Enclosing the natural occupation numbers of dichlorosilane

Dichlorosilane, Cl₂H₂Si, has the SMILES Cl[SiH2]Cl, whose order numbers its heavy atoms. The conformer taken has these (x, y, z) in Å and their images under x → −x and y → −y: Cl1 (0, −1.66, 1.02), Si2 (0, 0, −0.15), H on Si2 (−1.24, 0, −0.95). Ĥ is the Coulomb Hamiltonian of 8 electrons (42 more are frozen) in 8 orbitals: 11a₁² 2a₂² 8b₂² 4b₁² of Hartree–Fock (RHF) in cc-pVDZ, and the span of their 4 most occupied MP2 natural virtuals. Its rounded integrals define a finite-basis problem, not the continuum one. Energies are in mEh, with totals counted from E(RHF) = −1209.200 Eh. The Fock levels are 11a₁ −482, 2a₂ −482, 8b₂ −465, 4b₁ −453, 12a₁ 953, 5b₁ 954, 3a₂ 956 and 9b₂ 957. Percentages are uncertified weights of vectors in excitations i → a of the RHF determinant (only the largest are listed).

ψ is the lowest of 468 ¹A₁ states (in C₂v), and n₁ ≥ … ≥ n₈ are the eigenvalues of its spin-summed one-electron density matrix. Given sharp floors L under its energy and β under the next level, bound them from the energies E and occupations of trial states φ: configuration interaction with at most a given number of unpaired electrons, the seniority. Bounds are rounded outwards. Widths are taken from the printed bounds; other table entries, intermediate steps and diagnostics use unrounded values.

As an exception, sums of occupations come from their rounded bounds. The margin (±) from Weyl's inequality is rounded up.

The second ¹A₁ level (28% 8b₂ → 9b₂), rounded down, is β = 1013. A verified Cholesky factorization of Ĥ − β plus a rank-one term proves that only ψ lies below it (this step needs the whole matrix, and is not timed below). A converged Temple bound gives L ≈ −33.30942. By Eckart, the angle between φ and ψ has sin²θ ≤ (E − L)/(β − L). Half of any orbital's occupation is a probability, sin²α, and no measurement separates two states by more than their angle, so α moves by at most θ. By min–max this holds for each n_k.

Seniority 4 lies 0.060158 above L, so θ ≤ arcsin √(0.060158/1046.309) ≈ 0.007583. Its n₅ = 0.00693 has α = 0.0589, so ψ's lies between 2 sin²(0.0589 − θ) and 2 sin²(0.0589 + θ), in [0.0052, 0.0089]. Its n₄ = 1.99150 has α = 1.5055, so ψ's lies between 2 sin²(1.5055 − θ) and 2 sin²(1.5055 + θ), in [1.9894, 1.9934]. Weyl's inequality with the trace distance gives only n₅ = 0.0069 ± 0.0152, which does not even prove it positive. The last column divides by the uncertified true n₅ = 0.00697.
φ | dimension | ms to find φ | E − L | θ ≤ | true θ (uncertified) | n₄ of φ | of ψ | n₅ of φ | of ψ | width/n₅
RHF | 1 | <0.1 | 33.3 | 0.180 | 0.12 | 2 | [1.936, 2] | 0 | [0, 0.064] | 9.2
seniority 0 | 70 | 0.4 | 25.0 | 0.156 | 0.099 | 1.9977 | [1.929, 2] | 0.0016 | [0, 0.067] | 9.6
seniority 2 | 150 | 1 | 25.0 | 0.156 | 0.099 | 1.9977 | [1.929, 2] | 0.0016 | [0, 0.067] | 9.6
seniority 4 | 414 | 11 | 0.0602 | 0.00759 | 0.0036 | 1.9915 | [1.9894, 1.9934] | 0.0069 | [0.0052, 0.0089] | 0.53
seniority 6 | 454 | 14 | 0.0597 | 0.00756 | 0.0036 | 1.9915 | [1.9894, 1.9934] | 0.0069 | [0.0052, 0.0089] | 0.53

With seniority 6's θ ≤ 0.00756:
occupation | φ's natural orbital | in φ | α | in ψ
n₁ | 100% 4b₁ | 1.9944 | 1.5177 | [1.9926, 1.9959]
n₂ | 100% 11a₁ | 1.9941 | 1.5166 | [1.9923, 1.9957]
n₃ | 100% 8b₂ | 1.9925 | 1.5097 | [1.9905, 1.9943]
n₄ | 100% 2a₂ | 1.9915 | 1.5055 | [1.9894, 1.9934]
n₅ | 100% 9b₂ | 0.0069 | 0.0589 | [0.0052, 0.0089]
n₆ | 100% 3a₂ | 0.0069 | 0.0588 | [0.0052, 0.0089]
n₇ | 100% 12a₁ | 0.0068 | 0.0585 | [0.0051, 0.0088]
n₈ | 100% 5b₁ | 0.0068 | 0.0583 | [0.0051, 0.0087]

The weak occupations, from n₅ on, add up to [0.020, 0.036], while 8 less the others gives [0.020, 0.036]. Provably none lies between 0.02 and 1.98, a common rule for choosing active orbitals. Lowering L by 0.1 would widen n₅ to [0.0043, 0.0102], by 1 to [0.001, 0.017] and by 10 to [0, 0.049].